A particle in a convex hexagon

The vertices are A(0, 0), B(5, 0), C(6, 2), D(4, 4), E(3, 4) and F(0, 2). Bound the lowest eigenvalue λ of the continuum −∇² with hard walls.

Bounds are rounded outwards (lower ones down, upper ones up), and mean energies are rounded up. Gaps and errors come from the printed bounds.

Each side has a linear function d that vanishes on it, and a point's distance from it is d/|∇d|.

side | function | length | value at (3, 2) | length/distance
AB | d₁ = y | 5 | 2 | 5/2
BC | d₂ = y + 10 − 2x | √5 | 6 | 5/6
CD | d₃ = 8 − x − y | 2√2 | 3 | 4/3
DE | d₄ = 4 − y | 1 | 2 | 1/2
EF | d₅ = 2x + 6 − 3y | √13 | 6 | 13/6
FA | d₆ = x | 2 | 3 | 2/3

The area is S = 18, the perimeter P = 16.670, and the last column adds up to Q = 8.0000. As 5d₁ + 2d₃ + d₅ = 22, the inradius is R ≤ 22/(5 + 2√2 + √13) ≤ 1.925. With j = 2.4048255… the first zero of J₀, the classical inequalities for convex regions give:

name | inequality | bound
Hersch | λ ≥ (π/2R)² | 0.6658
Makai | λ ≥ (πP/4S)² | 0.5290
Faber–Krahn | λ ≥ πj²/S | 1.009
Pólya–Szegő | λ ≤ j²Q/2S | 1.286
Pólya | λ ≤ (πP/2S)² | 2.117

Next, |∇ψ|² = (1/2)(∂xψ)² + (1/11)(∂xψ + 3∂yψ)² + (1/22)(3∂xψ − 2∂yψ)². The longest chords in these directions are 6×(1, 0) (between F and C), (4/3)×(1, 3) (between E and (5/3, 0)) and (4/3)×(3, −2) (between B and (1, 8/3)). On a chord t×v, the squared derivative along v costs at least π²/t², so λ ≥ π²(1/72 + 9/176 + 9/352) ≥ 0.8941.

Barta's bound is the infimum of −∇²φ/φ for a positive φ. With φ = d₁^0.9 d₂^0.3 d₃^0.9 d₄^0.1 d₅^0.7 d₆^0.5 that ratio is

0.09/d₁² + 1.05/d₂² + 0.18/d₃² + 0.09/d₄² + 2.73/d₅² + 0.25/d₆² − 0.54/(d₁d₂) + 1.62/(d₁d₃) + 0.18/(d₁d₄) + 3.78/(d₁d₅) − 0.54/(d₂d₃) + 0.06/(d₂d₄) + 2.94/(d₂d₅) + 0.6/(d₂d₆) − 0.18/(d₃d₄) − 1.26/(d₃d₅) + 0.9/(d₃d₆) − 0.42/(d₄d₅) − 1.4/(d₅d₆).

Exact Bernstein coefficients on 12 triangles show it to be at least 0.75. At (3.3, 2.2), where d = (2.2, 5.6, 2.5, 1.8, 6, 3.3), it is 0.7528. This bound is below Faber–Krahn's.

Crouzeix–Raviart elements prove λ₂ ≥ 2.30, so Temple's bound is mean − variance/(2.30 − mean). The trial states are d₁d₂d₃d₄d₅d₆ times a polynomial. The mean energy and variance below belong to the polynomial that is best for Temple, and Rayleigh's upper bound has its own.

degree | terms | mean | variance | Temple | Rayleigh | gap/Rayleigh | time
0 | 1 | 1.419 | 1.077 | 0.196 | 1.419 | 86% | 7 ms
1 | 3 | 1.235 | 0.3355 | 0.919 | 1.214 | 24% | 7 ms
2 | 6 | 1.223 | 0.289 | 0.954 | 1.184 | 19% | 10 ms
4 | 15 | 1.271 | 0.247 | 1.030 | 1.167 | 12% | 20 ms
6 | 28 | 1.301 | 0.239 | 1.061 | 1.163 | 8.8% | 30 ms
8 | 45 | 1.314 | 0.226 | 1.084 | 1.16101 | 6.6% | 40 ms

Lehmann–Goerisch with 606 quintic finite-element functions gives 1.160264 ≤ λ ≤ 1.160267. Measured from the latter, Temple's error at degree 8 is about 100 times Rayleigh's. At E, with 146.3°, ψ grows as r^1.23, but these polynomials as r².